A quantum dot of 23 unit cubes in four layers

Layer 1:
· · · · ·
· · · · ·
· · · · ·
A · B · ·

Layer 2:
· · · · ·
· · · · ·
· C · · ·
D · E F G

Layer 3:
· · · H ·
· · I J ·
· K L M N
O P Q R S

Layer 4:
· · · · ·
· · T U ·
· V · · ·
· · · W ·

Layers are stacked along z, with x to the right and y up the page. Bound the lowest eigenvalue λ of the continuum −∇² in the union of A to W, with ψ = 0 on its surface. Then bound the probabilities of some well-occupied cubes.

Bounds, including those on probabilities, are rounded outwards (lower ones down, upper ones up). Gaps and the probabilities' ranges come from the printed bounds.

Enlarging the dot lowers λ, so the enclosing 5×4×4 box gives λ ≥ π²(1/25 + 1/16 + 1/16) ≥ 1.628. The ball of the same volume 23, with a radius just under 1.7642, lies lower too (Faber–Krahn), so λ ≥ π²/1.7642² ≥ 3.171. Along a wall-to-wall chord of length ℓ, the kinetic energy is at least π²/ℓ² per unit probability. Summed over the axis-parallel chords through a point, 1/ℓ² is 1/25 + 1/16 + 1/9 = 769/3600 in R; 1/25 + 1/9 + 1/9 = 59/225 in Q; 1/16 + 1/9 + 1/4 = 61/144 in K; 1/25 + 1/4 + 1/4 = 27/50 in S; 1/16 + 1/4 + 1/4 = 9/16 in J; 1/9 + 1/4 + 1/4 = 11/18 in I; and no less in A, B, C, D, E, F, G, H, L, M, N, O, P, T, U, V and W. So λ ≥ 769π²/3600 ≥ 2.108.

A plane section, which costs at least its own lowest level (certified separately), can replace two of the chords. Each cube then pays for its section and for the chord normal to it.

normal | sections and their lower bounds | a cheapest cube | λ ≥
x | FHJMRUW 7.74; CKPV 8.10; BEILQT 8.91; GNS 9.58; ADO 10.96 | R: 7.74 + π²/25 | 8.13
y | ABDEFGOPQRSW 3.13; IJTU 4.93; CKLMNV 7.99; H 19.73 | R: 3.13 + π²/16 | 3.74
z | HIJKLMNOPQRS 2.25; EFG 10.96; TU 12.33; A, B, C, D, V, W 19.73 | K: 2.25 + π²/9 | 3.34

The inscribed 4×2×1 box KLMNPQRS gives λ ≤ 21π²/16 ≤ 12.96. A better trial state mixes the normalized ground states of four boxes, each extended by zero: u₁ on KLMNPQRS (4×2×1, level 12.96), u₂ on EFGQRS (3×1×2, level 13.44), u₃ on IJLMQR (2×3×1, level 13.44) and u₄ on OPQRS (5×1×1, level 20.14). Where they overlap, (∫uᵢuⱼ, ∫∇uᵢ·∇uⱼ) is (0.321, 1.79) for u₁u₂; (0.687, 7.97) for u₁u₃; (0.559, 7.10) for u₁u₄; (0.174, 0.812) for u₂u₃; (0.440, 5.59) for u₂u₄; (0.265, 3.00) for u₃u₄. These are rounded to the safe side, and ψ = 5u₁ + 5u₂ + 2u₃ − u₄ has ∫ψ² ≥ 77.22 and ∫|∇ψ|² ≤ 860.14, so λ ≤ 11.14.

Hersch's method gives each shared face its own number p, and adds p∫ψ² over that face to the energy on one side and −p∫ψ² on the other, which changes nothing in total. Each cube then separates into intervals with these Robin coefficients at their ends (∞ at walls), and λ is at least the lowest cube's level. The table gives each interval's two coefficients and its ground state, with rounded constants and coordinates measured within the cube, and adds up the exact levels, each rounded down.

cube | x ends: ground state | y | z | level ≥
A | (∞, ∞): sin(πx) | (∞, ∞): sin(πy) | (∞, −3.2): sinh(3.19z) | 9.86 + 9.86 − 10.18 = 9.54
B | (∞, ∞): sin(πx) | (∞, ∞): sin(πy) | (∞, −3.2): sinh(3.19z) | 9.86 + 9.86 − 10.18 = 9.54
C | (∞, ∞): sin(πx) | (∞, ∞): sin(πy) | (∞, −3.2): sinh(3.19z) | 9.86 + 9.86 − 10.18 = 9.54
D | (∞, ∞): sin(πx) | (∞, ∞): sin(πy) | (3.2, −3.2): exp(3.2z) | 9.86 + 9.86 − 10.24 = 9.48
E | (∞, 0): sin(πx/2) | (∞, ∞): sin(πy) | (3.2, −1.8): sinh(1.77z + 0.62) | 2.46 + 9.86 − 3.14 = 9.18
F | (0, 0.6): cos(0.705x) | (∞, ∞): sin(πy) | (∞, −1.4): sinh(1.14z) | 0.49 + 9.86 − 1.31 = 9.04
G | (−0.6, ∞): sin(1.05(1−x)) | (∞, ∞): sin(πy) | (∞, −1.6): sinh(1.43z) | 1.10 + 9.86 − 2.04 = 8.92
H | (∞, ∞): sin(πx) | (−3.2, ∞): sinh(3.19(1−y)) | (∞, ∞): sin(πz) | 9.86 − 10.18 + 9.86 = 9.54
I | (∞, −0.2): sin(1.43x) | (−0.3, ∞): sin(1.35(1−y)) | (∞, 1.9): sin(2.27z) | 2.05 + 1.82 + 5.14 = 9.01
J | (0.2, ∞): sin(1.69(1−x)) | (−0.3, 3.2): sin(0.977(1−y) + 0.30) | (∞, 1.9): sin(2.27z) | 2.85 + 0.95 + 5.14 = 8.94
K | (∞, −0.5): sin(1.17x) | (0.6, ∞): sin(1.88(1−y)) | (3.2, 3.2): sin(2.02z + 0.56) | 1.35 + 3.53 + 4.06 = 8.94
L | (0.5, −0.2): cos(0.426x − 0.86) | (−0.9, 0.3): cosh(1.03(1−y) + 0.30) | (∞, ∞): sin(πz) | 0.18 − 1.08 + 9.86 = 8.96
M | (0.2, 1.2): cos(1.04x − 0.19) | (−1.3, 0.3): cosh(1.41(1−y) + 0.22) | (∞, ∞): sin(πz) | 1.09 − 1.98 + 9.86 = 8.97
N | (−1.2, ∞): sinh(0.790(1−x)) | (−1.1, ∞): sinh(0.553(1−y)) | (∞, ∞): sin(πz) | −0.63 − 0.31 + 9.86 = 8.92
O | (∞, −2.6): sinh(2.57x) | (∞, ∞): sin(πy) | (3.2, ∞): sin(2.48(1−z)) | −6.61 + 9.86 + 6.15 = 9.40
P | (2.6, −1.4): sinh(1.34x + 0.57) | (∞, −0.6): sin(1.05y) | (∞, ∞): sin(πz) | −1.80 + 1.10 + 9.86 = 9.16
Q | (1.4, −0.6): sinh(0.178x + 0.13) | (∞, 0.9): sin(1.99y) | (1.8, ∞): sin(2.25(1−z)) | −0.04 + 3.97 + 5.04 = 8.97
R | (0.6, 1): cos(1.18x − 0.47) | (∞, 1.3): sin(2.12y) | (1.4, 3.2): sin(1.75(1−z) + 0.50) | 1.38 + 4.49 + 3.05 = 8.92
S | (−1, ∞): (1−x) | (∞, 1.1): sin(2.06y) | (1.6, ∞): sin(2.20(1−z)) | 4.24 + 4.83 = 9.07
T | (∞, 0): sin(πx/2) | (∞, ∞): sin(πy) | (−1.9, ∞): sinh(1.80(1−z)) | 2.46 + 9.86 − 3.24 = 9.08
U | (0, ∞): cos(πx/2) | (∞, ∞): sin(πy) | (−1.9, ∞): sinh(1.80(1−z)) | 2.46 + 9.86 − 3.24 = 9.08
V | (∞, ∞): sin(πx) | (∞, ∞): sin(πy) | (−3.2, ∞): sinh(3.19(1−z)) | 9.86 + 9.86 − 10.18 = 9.54
W | (∞, ∞): sin(πx) | (∞, ∞): sin(πy) | (−3.2, ∞): sinh(3.19(1−z)) | 9.86 + 9.86 − 10.18 = 9.54

Hence λ ≥ 8.92, set by G, N and R, which beats the planes' 8.13. Subdividing tightens this. Each row below uses the optimal p on its grid for the lower bound, and Rayleigh–Ritz with piecewise triquadratic functions for the upper one. Graded parts grow as 1:3:5 from both ends.

parts per side | numbers p | functions | lower | upper | gap/upper | time
1 | 29 | 59 | 9.00 | 10.20 | 12% | 9 ms
2 equal | 392 | 903 | 9.21 | 10.01 | 8.0% | 50 ms
4 equal | 3776 | 9359 | 9.53 | 9.92 | 3.9% | 0.8 s
4 graded | 3776 | 9359 | 9.63 | 9.89 | 2.6% | 0.8 s
6 graded | 13464 | 34199 | 9.74 | 9.88 | 1.4% | 5.9 s

Add a potential ±v where the ground state has probability P. As a trial state it gives λ(±v) ≤ λ ± vP, so with λ ≤ 9.88, Hersch's lower bounds on λ(+v) and λ(−v) confine P.

place | v | λ(+v) ≥ | λ(−v) ≥ | proved range of P | best trial state
R | 2 | 10.15 | 8.87 | 13.5% to 50.5% | 32.6%
Q | 5 | 10.09 | 8.29 | 4.2% to 31.8% | 14.9%
M | 5 | 10.11 | 8.54 | 4.6% to 26.8% | 13.7%